16 repelling beads joined by 15 springs into a star with arms of 3, 3, 3, 3 and 3 springs

Classical beads a to p move in a plane. Each of the springs ab, bc, cd, de, dh, dk, dn, ef, fg, hi, ij, kl, lm, no, op has the energy r²/2, and each of the 120 pairs of beads adds −ln r, r being their distance. Springs can cross. Enclose the lowest energy E₀.

Bounds are rounded outwards (lower ones down, upper ones up), the best c down, and energies in other dimensions up. Unless stated otherwise, gaps come from the printed bounds, and shares of the gap are rounded so that they add up.

For any w > 0, −ln r ≥ m(w) − wr²/2 with m = (1 + ln w)/2, and equality at w = 1/r². Giving each pair a weight w leaves Σ m(w) plus a quadratic form in the positions, with the matrix Ω = L − L(w), where L is the springs' graph Laplacian and L(w) that of the weights. So Ω ⪰ 0 proves E₀ ≥ Σ m(w).

Equal weights. The degrees are 1, 2, 2, 5, 2, 2, 1, 2, 2, 1, 2, 2, 1, 2, 2, 1, and det(λ − L) = λ(λ³ − 5λ² + 6λ − 1)⁴(λ³ − 10λ² + 26λ − 16). Its lowest nonzero root, 0.19806, must cover the eigenvalue 16w of L(w), so w = 0.01237 (rounded down) and E₀ ≥ −203.55.

Paths. There are 15, 20, 25, 30, 20, 10 pairs at graph distances D = 1, 2, 3, 4, 5, 6. Try w = c/D². By Cauchy–Schwarz a pair's r² is at most D times the sum of r² along a shortest path, so it loads each spring there by c/D, shared equally among such paths. The loads, divided by c, are
cd de dh dk dn: 1 + 5/2 + 9/3 + 12/4 + 8/5 + 4/6 = 11.7667
bc ef hi kl no: 1 + 2/2 + 5/3 + 8/4 + 8/5 + 4/6 = 7.9333
ab fg ij lm op: 1 + 1/2 + 1/3 + 4/4 + 4/5 + 4/6 = 4.3
Loads up to 1 keep Ω ⪰ 0, so c ≈ 0.08499. The unrounded c gives m ≈ −0.7326, −1.4258, −1.8312, −2.1189, −2.3421, −2.5244 and E₀ ≥ −220.94. Testing Ω directly allows c = 0.1477, for −187.78.

Free weights. E is convex in the Gram matrix of the beads, so its minimum in 15 dimensions is easy to find, and its unrounded distances give the best w, here rounded down.
pairs | D | r | w | m | r in 2D
ab fg ij lm op | 1 | 1.811 | 0.304 | −0.0954 | 1.83
bc ef hi kl no | 1 | 2.786 | 0.128 | −0.5279 | 2.82
cd de dh dk dn | 1 | 3.600 | 0.0771 | −0.7813 | 3.56
ac eg hj km np | 2 | 4.597 | 0.0473 | −1.0256 | 4.65
bd df di dl do | 2 | 6.386 | 0.0245 | −1.3545 | 6.38
ce ch ck cn eh ek en hk hn kn | 2 | 5.692 | 0.0308 | −1.2401 | 4.19–6.77
ad dg dj dm dp | 3 | 8.197 | 0.0148 | −1.6066 | 8.21
be bh bk bn cf ci cl co ei el eo fh fk fn hl ho ik in ko ln | 3 | 8.076 | 0.0153 | −1.5900 | 6.27–9.50
ae ah ak an cg cj cm cp ej em ep gh gk gn hm hp jk jn kp mn | 4 | 9.742 | 0.0105 | −1.7782 | 7.88–11.29
bf bi bl bo fi fl fo il io lo | 4 | 10.097 | 0.0098 | −1.8127 | 7.50–12.14
af ai al ao bg bj bm bp fj fm fp gi gl go im ip jl jo lp mo | 5 | 11.582 | 0.00745 | −1.9498 | 8.71–13.89
ag aj am ap gj gm gp jm jp mp | 6 | 12.960 | 0.00595 | −2.0622 | 9.66–15.63
Ω has the diagonal 0.538, 1.413, 1.521, 4.418, 1.521, 1.413, 0.538, 1.521, 1.413, 0.538, 1.521, 1.413, 0.538, 1.521, 1.413, 0.538, and exact elimination finds only the positive pivots 0.538, 0.513, 0.236, 1.32, 1.17, 0.838, 0.001, 1.06, 0.820, 0.001, 0.849, 0.772, 0.001, 0.205, 0.02. So E₀ ≥ −184.47. Weights of 14 digits (0.04 s) give −184.35, and with the best of 150 descents in 2D,
−184.35 ≤ E₀ ≤ −180.13.

Relative to the spring energy, which the virial theorem fixes at 60, the gap is 39% with equal weights, 68% with paths, 13% with the best c and 7.0% with free weights. The relaxed optimum spans 4 dimensions (numerically), with Σx² = 151, 151, 151, 151 along its principal axes. The trial has Σx² = 302, 302. Of the gap, from unrounded values, 0.1% is the quadratic form Ω, and the tangents lose 99.9%, led by the rows of af (25.1%), be (19.8%) and ae (15.1%). The best energies found in 1D (−146.89) and in 3D (−183.10) obey the same bound.